XY square-lattice fragment of seven spins with a mode that stretches three bonds

With Pauli matrices X, Y, Z, and no cut-off on the quanta, whose energy is the unit,
H = h + a†a + gV(a + a†), g = 0.3,
h = X₁X₂ + Y₁Y₂ + X₂X₃ + Y₂Y₃ + X₂X₅ + Y₂Y₅ + X₂X₇ + Y₂Y₇ + X₃X₄ + Y₃Y₄ + X₄X₅ + Y₄Y₅ + X₅X₆ + Y₅Y₆,
V = X₁X₂ + Y₁Y₂ + X₃X₄ + Y₃Y₄ + X₅X₆ + Y₅Y₆.
Enclose the lowest energy E.

Bounds are rounded outwards (lower ones down, upper ones up). Gaps come from the printed numbers.

h has the lowest level −8.612. With |A|² = A†A, dropping |a + gV|² leaves h − 0.09V² ≥ −10.850, where
V² = 6 − 2(Z₁Z₂ + Z₃Z₄ + Z₅Z₆) + 2(X₁X₂X₃X₄ + X₁X₂Y₃Y₄ + Y₁Y₂X₃X₄ + Y₁Y₂Y₃Y₄ + X₁X₂X₅X₆ + X₁X₂Y₅Y₆ + Y₁Y₂X₅X₆ + Y₁Y₂Y₅Y₆ + X₃X₄X₅X₆ + X₃X₄Y₅Y₆ + Y₃Y₄X₅X₆ + Y₃Y₄Y₅Y₆).
The bound ignores the commutators
C = [h, V] = −2i(X₁Z₂Y₃ − Y₁Z₂X₃ + X₁Z₂Y₅ − Y₁Z₂X₅ + X₁Z₂Y₇ − Y₁Z₂X₇ − X₂Z₃Y₄ + Y₂Z₃X₄ − X₂Z₅Y₆ + Y₂Z₅X₆ + X₃Z₄Y₅ − Y₃Z₄X₅ − X₄Z₅Y₆ + Y₄Z₅X₆),
D = [V, C] = −8(X₂X₃ + Y₂Y₃ + X₂X₅ + Y₂Y₅ + X₄X₅ + Y₄Y₅) − 4(X₂X₇ + Y₂Y₇) + 8(X₁Z₂Z₃X₄ + Y₁Z₂Z₃Y₄ + X₁Z₂Z₅X₆ + Y₁Z₂Z₅Y₆ + X₃Z₄Z₅X₆ + Y₃Z₄Z₅Y₆),
C†C = 56 − 8(Z₁Z₃ + Z₁Z₅ + Z₁Z₇ − X₂X₄ − Y₂Y₄ + Z₂Z₄ + Z₂Z₆ − X₃X₅ − Y₃Y₅ + Z₃Z₅ − X₃X₇ − Y₃Y₇ + Z₄Z₆ − X₅X₇ − Y₅Y₇) + 8(X₁X₂X₃X₄ + X₁Y₂X₃Y₄ + X₁Z₂X₃Z₄ + Y₁X₂Y₃X₄ + Y₁Y₂Y₃Y₄ + Y₁Z₂Y₃Z₄ − X₁Z₂Z₄X₅ − Y₁Z₂Z₄Y₅ + X₁X₂X₅X₆ + X₁Y₂X₅Y₆ + Y₁X₂Y₅X₆ + Y₁Y₂Y₅Y₆ + X₂X₃X₄X₅ + X₂Y₃X₄Y₅ + Y₂X₃Y₄X₅ + Y₂Y₃Y₄Y₅ − X₂Z₃Z₅X₆ − Y₂Z₃Z₅Y₆ + X₃X₄X₅X₆ + X₃Y₄X₅Y₆ + Y₃X₄Y₅X₆ + Y₃Y₄Y₅Y₆ + Z₃X₄Z₅X₆ + Z₃Y₄Z₅Y₆) − 8(X₁Z₂Y₃X₄Z₅Y₆ − X₁Z₂Y₃Y₄Z₅X₆ − Y₁Z₂X₃X₄Z₅Y₆ + Y₁Z₂X₃Y₄Z₅X₆ − X₁Z₂X₃Z₄Y₅Y₇ + X₁Z₂Y₃Z₄X₅Y₇ + Y₁Z₂X₃Z₄Y₅X₇ − Y₁Z₂Y₃Z₄X₅X₇ + X₁Z₂X₄Z₅Y₆Y₇ − X₁Z₂Y₄Z₅X₆Y₇ − Y₁Z₂X₄Z₅Y₆X₇ + Y₁Z₂Y₄Z₅X₆X₇).

Eigenstates have ⟨[H, Va]⟩ = ⟨(C − V)a − gV²⟩ = 0. Adding cg times this and its adjoint turns the square into |a + g(1 − c)V − gcC|², and leaves h − g²[(1 + c²)V² − c(1 − c)D + c²C†C]. Its lowest level, a lower bound on E for any c, is at least −10.778 at c = 0.03, −10.747 at 0.05, −10.727 at 0.1, −10.789 at 0.15 and −10.934 at 0.2 (near the best of eleven values tried, 70 ms in all). For c = 0.1 the operator is
h − 0.0909V² + 0.0081D − 0.0009C†C.

The adiabatic bound works with the coordinate q = (a + a†)/2 instead. The zero-point energy of an oscillator of frequency κ gives a†a ≥ (1 − κ²)q² − (1 − κ)/2, and what is left can be minimized at each q. The lowest level of h + 0.6qV is concave in q, so it lies above its chords, and its slope is at most 3.6 in size. At q = −2.4, −2, …, 2.4 it is at least −5.742, −5.446, −5.389, −6.009, −6.774, −7.647, −8.612, −9.661, −10.783, −11.968, −13.204, −14.48, −15.786. With κ = 0.1 the worst piece is −8.26 − 3.09q + 0.99q² − 0.45, at q ≈ 1.561, so E ≥ −11.122. A finer and wider grid gives −11.120 at κ = 0.1, and a coherent state at q = 1.6 gives E ≤ −10.643.

Ritz gives −9.526 with 1 quantum, −10.017 with 2, −10.478 with 4 and −10.6659 with 8. From below, E ≥ x if every 128×128 pivot Fₙ = h + n − x − (n + 1)g²VFₙ₊₁⁻¹V is positive, where a completed square shows Fₙ ≥ n/2 for large n. With that and Ritz at 29 quanta, E is in [−10.6721522, −10.6721521] (0.7 s). Relative to the shift from h's level (≈ 2.06) the gaps are 8.6% (square), 2.7% (commutator) and 22% (adiabatic).

uncertified means | h | V² | D | C†C
lowest level at c = 0 | −8.31 | 28.18 | 32.04 | 112.53
at c = 0.1 | −8.24 | 28.94 | 29.77 | 113.25
Ritz state, with ⟨a†a⟩ ≈ 2.4 | −8.19 | 29.11 | 29.13 | 113.42

As g varies, with the lower bounds on the left:
g | square | commutator (c) | adiabatic (κ) | E | coherent state
0.075 | −8.732 | −8.721 (0.1) | −8.963 (0.7) | [−8.716, −8.715] | −8.712
0.15 | −9.110 | −9.066 (0.1) | −9.423 (0.4) | [−9.048, −9.047] | −9.035
0.225 | −9.793 | −9.705 (0.1) | −10.095 (0.2) | [−9.669, −9.668] | −9.645
0.3 | −10.850 | −10.727 (0.1) | −11.120 (0.1) | [−10.673, −10.672] | −10.643
0.45 | −14.306 | −14.170 (0.05) | −14.590 (0.05) | [−14.114, −14.113] | −14.097
0.6 | −19.617 | −19.512 (0.05) | −19.961 (0) | [−19.468, −19.467] | −19.459